Proving Temple's hypothesis for ¹A₁, ³A₁ and ³B₂ in BH₃⁶⁺ (triangle with a long tail, R = 1.25 bohr)

Two electrons move in the continuum around fixed nuclei: H(1), H(2) and B form an equilateral triangle of side R, and H(3) is a distance 2R beyond B, on the line from the triangle's centre, where R = 1.25. In atomic units Ĥ = h₁ + h₂ + 1/r₁₂, with h = −∇²/2 − 1/r_H(1) − 1/r_H(2) − 5/r_B − 1/r_H(3). Energies omit the nuclear repulsion, 1/1.25 + 2·5/1.25 + 5/2.5 + 2·1/3.637 ≈ 11.350. The point group is C2v, with H(1) at (0, 0.63, −1.12), H(2) at (0, −0.63, −1.12), B at (0, 0, −0.04) and H(3) at (0, 0, 2.46). In each of the sectors ¹A₁ (totally symmetric), ³A₁ and ³B₂ (transforming like y), the levels are E₀ ≤ E₁ ≤ …, with each multiplet counted once. How much repulsion must a bound on E₁ keep for Temple's inequality to bound E₀?

Bounds are rounded outwards (lower ones and ρ down, upper ones up). Gaps and widths come from the printed numbers, and the gaps are rounded up.

For a normalized ψ of K symmetrized correlated Gaussians, λ = ⟨Ĥ⟩ is an upper bound and r = (Ĥ − λ)ψ is the residual. If λ < ρ ≤ E₁, then (Ĥ − E₀)(Ĥ − ρ) ≥ 0, which gives Temple's E₀ ≥ λ − ‖r‖²/(ρ − λ). Even with half its kinetic energy, h is certified to stay above −30. So with T the electrons' kinetic energy and any s > 0, Ĥ + c ≥ (T + s)/2 for c = 60 + s/2. Dividing the product by Ĥ + c discounts the residual's short wavelengths, and gives the weighted bound E₀ ≥ λ − μ(ρ + c)/(ρ − λ) for a certified μ ≥ 2⟨r|(T + s)⁻¹|r⟩. Both norms are rounded up far enough to cover the rounding of λ.

The states of h below −1.54 are counted by the eigenvalues above 1 of its Birman–Schwinger kernel. Expanding that in 2024 Sturmians, with a bound on the rest, shows that eigenvalue number 31 is at most 0.963, so there are only 30: 13×a₁ + 7×b₂ + 7×b₁ + 3×a₂. Gaussian orbitals |i⟩ approximate those, and 7×a₁ + 4×b₂ + 3×b₁ + a₂ more, marked °, allow for correlation. Bounds on their residuals prove h ≥ Σ eᵢ|i⟩⟨i| − 1.54(1 − P), where P projects on all 45. These are the main ones used below, with their radius about the centre of charge, their mean inverse distance from each kind of centre (which shows where they sit) and their e:

orbital | √⟨r²⟩ | ⟨1/r_H(1)⟩ | ⟨1/r_B⟩ | ⟨1/r_H(3)⟩ | e
1a₁ | 0.350 | 0.80 | 5.00 | 0.40 | −14.508
2a₁ | 1.15 | 1.26 | 1.25 | 0.31 | −5.759
1b₂ | 1.06 | 0.89 | 1.27 | 0.36 | −5.112
3a₁ | 1.2 | 0.55 | 1.30 | 0.50 | −4.718
2b₂ | 1.6 | 0.97 | 0.80 | 0.34 | −3.315
4a₁ | 1.7 | 0.83 | 0.82 | 0.41 | −3.256
5a₁ | 2.2 | 0.51 | 0.65 | 0.83 | −3.024
7a₁ | 2.3 | 0.51 | 0.66 | 0.48 | −2.685
3b₂ | 2.2 | 0.49 | 0.66 | 0.38 | −2.655
4b₂ | 2.5 | 0.50 | 0.46 | 0.47 | −2.048
5b₂ | 3.0 | 0.48 | 0.45 | 0.26 | −1.829
11a₁ | 3.4 | 0.41 | 0.46 | 0.38 | −1.790
13a₁ | 3.9 | 0.31 | 0.41 | 0.32 | −1.616
14a₁° | 2.5 | 0.71 | 0.84 | 0.39 | −0.864
8b₂° | 1.9 | 1.62 | 0.75 | 0.31 | −0.820
15a₁° | 2.0 | 0.79 | 1.06 | 0.39 | −0.726
10b₂° | 1.3 | 0.89 | 1.49 | 0.38 | −0.075

Without repulsion a configuration has its bare energy, the sum of its e. A state with an electron outside P is only known to lie above −14.508 − 1.54 = −16.048, a ceiling on every bound from these orbitals. Bazley's projection restores part of the repulsion: by Cauchy–Schwarz, 1/r₁₂ is at least the operator that is (Q r₁₂ Q)⁻¹ on a set Q of configurations and 0 elsewhere, so that replacement lowers every level. A bound is set either by an eigenvalue of the matrix inside Q or by something left outside. Q starts from the lowest two configurations. Each later step adds the lowest one outside if that holds the bound down, and otherwise the one that gains most at that step. The first few give a certificate: with their bare energies D on a diagonal and a rounded matrix M ≥ Q r₁₂ Q, completing squares in D + M⁻¹ − x leaves as many negative ones as there are eigenvalues below x. That is done with the exact M⁻¹ and shown rounded, without terms under 0.0005, and rounding M and x can leave it a little below the table's row for the same configurations. The conclusions use each table's last row, and not these short certificates. Each table also shows how far below λ the two bounds on E₀ fall with that ρ, rounded up.

¹A₁ has 20·21/2 (a₁⊗a₁) + 11·12/2 (b₂⊗b₂) + 10·11/2 (b₁⊗b₁) + 4·5/2 (a₂⊗a₂) = 341 configurations. With K = 128 (13 s), λ = −26.0410264, ‖r‖² = 2.89, s = 20, c = 70 and μ = 2.03×10⁻⁶.

added to Q | its bare energy | ρ set by | ρ | ρ − λ | Temple gap | weighted gap
nothing |  | 1a₁ 2a₁ | −20.267 | 5.7740264 | 0.501 | 0.0000175
(1a₁)² | −14.508 − 14.508 = −29.016 | 1a₁ 2a₁ | −20.267 | 5.7740264 | 0.501 | 0.0000175
1a₁ 2a₁ | −14.508 − 5.759 = −20.267 | Q's matrix | −19.313 | 6.7280264 | 0.430 | 0.0000153
1a₁ 5a₁ | −14.508 − 3.024 = −17.532 | Q's matrix | −19.293 | 6.7480264 | 0.429 | 0.0000153
1a₁ 4a₁ | −14.508 − 3.256 = −17.764 | Q's matrix | −19.271 | 6.7700264 | 0.427 | 0.0000153
1a₁ 11a₁ | −14.508 − 1.790 = −16.298 | Q's matrix | −19.263 | 6.7780264 | 0.427 | 0.0000152
1a₁ 14a₁° | −14.508 − 0.864 = −15.372 | Q's matrix | −19.247 | 6.7940264 | 0.426 | 0.0000152
all 341 |  | Q's matrix | −19.143 | 6.8980264 | 0.419 | 0.0000150

Dropping the repulsion already gives ρ > λ. For the first three, with x = −19.294:

rows of M | rows of M⁻¹, to four decimals | diagonal of D + M⁻¹ − x
0.439  −0.083  −0.005 | 2.3133  0.1855  0.0266 | −7.4087
−0.083  1.069  −0.237 | 0.1855  0.9745  0.1109 | 0.0015
−0.005  −0.237  2.090 | 0.0266  0.1109  0.4911 | 2.2531

The quadratic form is about −7.409(v₁ − 0.025v₂ − 0.004v₃)² + 2.253(v₃ + 0.050v₂)² + 0.0006v₂². Outside Q nothing is below 1a₁ 3a₁ at −19.226, so E₁ ≥ −19.294, against the table's −19.293.

³A₁ has 20·19/2 (a₁⊗a₁) + 11·10/2 (b₂⊗b₂) + 10·9/2 (b₁⊗b₁) + 4·3/2 (a₂⊗a₂) = 296 configurations. With K = 256 (54 s), λ = −19.249022, ‖r‖² = 2.15, s = 20, c = 70 and μ = 4.58×10⁻⁶.

added to Q | its bare energy | ρ set by | ρ | ρ − λ | Temple gap | weighted gap
nothing |  | 1a₁ 3a₁ | −19.226 | 0.023022 | 93.4 | 0.010101
1a₁ 2a₁ | −14.508 − 5.759 = −20.267 | 1a₁ 3a₁ | −19.226 | 0.023022 | 93.4 | 0.010101
1a₁ 3a₁ | −14.508 − 4.718 = −19.226 | Q's matrix | −18.347 | 0.902022 | 2.39 | 0.000263
1a₁ 7a₁ | −14.508 − 2.685 = −17.193 | Q's matrix | −18.330 | 0.919022 | 2.34 | 0.000258
1a₁ 5a₁ | −14.508 − 3.024 = −17.532 | Q's matrix | −18.321 | 0.928022 | 2.32 | 0.000256
1a₁ 15a₁° | −14.508 − 0.726 = −15.234 | Q's matrix | −18.315 | 0.934022 | 2.31 | 0.000254
1a₁ 13a₁ | −14.508 − 1.616 = −16.124 | Q's matrix | −18.308 | 0.941022 | 2.29 | 0.000252
all 296 |  | Q's matrix | −18.242 | 1.007022 | 2.14 | 0.000236

Dropping the repulsion already gives ρ > λ. For the first three, with x = −18.331:

rows of M | rows of M⁻¹, to four decimals | diagonal of D + M⁻¹ − x
1.111  −0.067  0.136 | 0.9087  0.0408  −0.0506 | −1.0273
−0.067  1.146  −0.279 | 0.0408  0.9020  0.1111 | 0.0070
0.136  −0.279  2.216 | −0.0506  0.1111  0.4684 | 1.6064

The quadratic form is about 1.606(v₃ − 0.032v₁ + 0.069v₂)² − 1.029(v₁ − 0.043v₂)² + 0.0013v₂². Outside Q nothing is below 1a₁ 4a₁ at −17.764, so E₁ ≥ −18.331, against the table's −18.330.

³B₂ has 20·11 (a₁⊗b₂) + 10·4 (b₁⊗a₂) = 260 configurations. With K = 256 (50 s), λ = −18.530448, ‖r‖² = 2.43, s = 20, c = 70 and μ = 7.11×10⁻⁶.

added to Q | its bare energy | ρ set by | ρ | ρ − λ | Temple gap | weighted gap
nothing |  | 1a₁ 2b₂ | −17.823 | 0.707448 | 3.44 | 0.000525
1a₁ 1b₂ | −14.508 − 5.112 = −19.620 | 1a₁ 2b₂ | −17.823 | 0.707448 | 3.44 | 0.000525
1a₁ 2b₂ | −14.508 − 3.315 = −17.823 | 1a₁ 3b₂ | −17.163 | 1.367448 | 1.78 | 0.000275
1a₁ 3b₂ | −14.508 − 2.655 = −17.163 | Q's matrix | −17.152 | 1.378448 | 1.77 | 0.000273
1a₁ 5b₂ | −14.508 − 1.829 = −16.337 | Q's matrix | −17.135 | 1.395448 | 1.75 | 0.000270
1a₁ 10b₂° | −14.508 − 0.075 = −14.583 | Q's matrix | −17.119 | 1.411448 | 1.73 | 0.000267
1a₁ 8b₂° | −14.508 − 0.820 = −15.328 | Q's matrix | −17.112 | 1.418448 | 1.72 | 0.000266
all 260 |  | Q's matrix | −17.087 | 1.443448 | 1.69 | 0.000261

Dropping the repulsion already gives ρ > λ. For the first three, with x = −17.153:

rows of M | rows of M⁻¹, to four decimals | diagonal of D + M⁻¹ − x
1.047  −0.156  −0.282 | 1.0069  0.1018  0.1360 | −1.4601
−0.156  1.529  0.011 | 0.1018  0.6643  0.0103 | −0.0057
−0.282  0.011  2.080 | 0.1360  0.0103  0.4991 | 0.4891

The quadratic form is about −1.460(v₁ − 0.070v₂ − 0.093v₃)² + 0.502(v₃ + 0.039v₂)² + 0.0006v₂². Outside Q nothing is below 1a₁ 4b₂ at −16.556, so E₁ ≥ −17.153, against the table's −17.152.

Below, E₀ is enclosed by λ and the smallest gap. Separate Ritz calculations bound E₁ from above. The width of E₀'s enclosure is given relative to the ionization energy (the ion's ground energy, from a separate trial function, less this level's upper bound: −14.504 + 26.041 = 11.537 for ¹A₁, −14.504 + 19.249 = 4.745 for ³A₁, −14.504 + 18.530 = 4.026 for ³B₂).

sector | leading configurations of E₀ → E₁ (uncertified) | E₀ | width | E₁ | E₁ − E₀
¹A₁ | (1a₁)² (98%) → 1a₁ 2a₁ (96%) | [−26.0410414, −26.0410264] | 0.00013% | [−19.143, −19.106] | [6.898, 6.936]
³A₁ | 1a₁ 2a₁ (98%) → 1a₁ 3a₁ (97%) | [−19.249258, −19.249022] | 0.0050% | [−18.242, −18.228] | [1.007, 1.022]
³B₂ | 1a₁ 1b₂ (97%) → 1a₁ 2b₂ (96%) | [−18.530709, −18.530448] | 0.0065% | [−17.087, −17.067] | [1.443, 1.464]

The second Ritz value of ψ's Gaussians, −19.032 in ¹A₁ and −17.064 in ³B₂, is above E₁ and would be a false ρ. The lowest triplet is ³A₁, as the same methods give ³B₂ ≥ −18.530709, ³B₁ ≥ −18.327 and ³A₂ ≥ −16.670.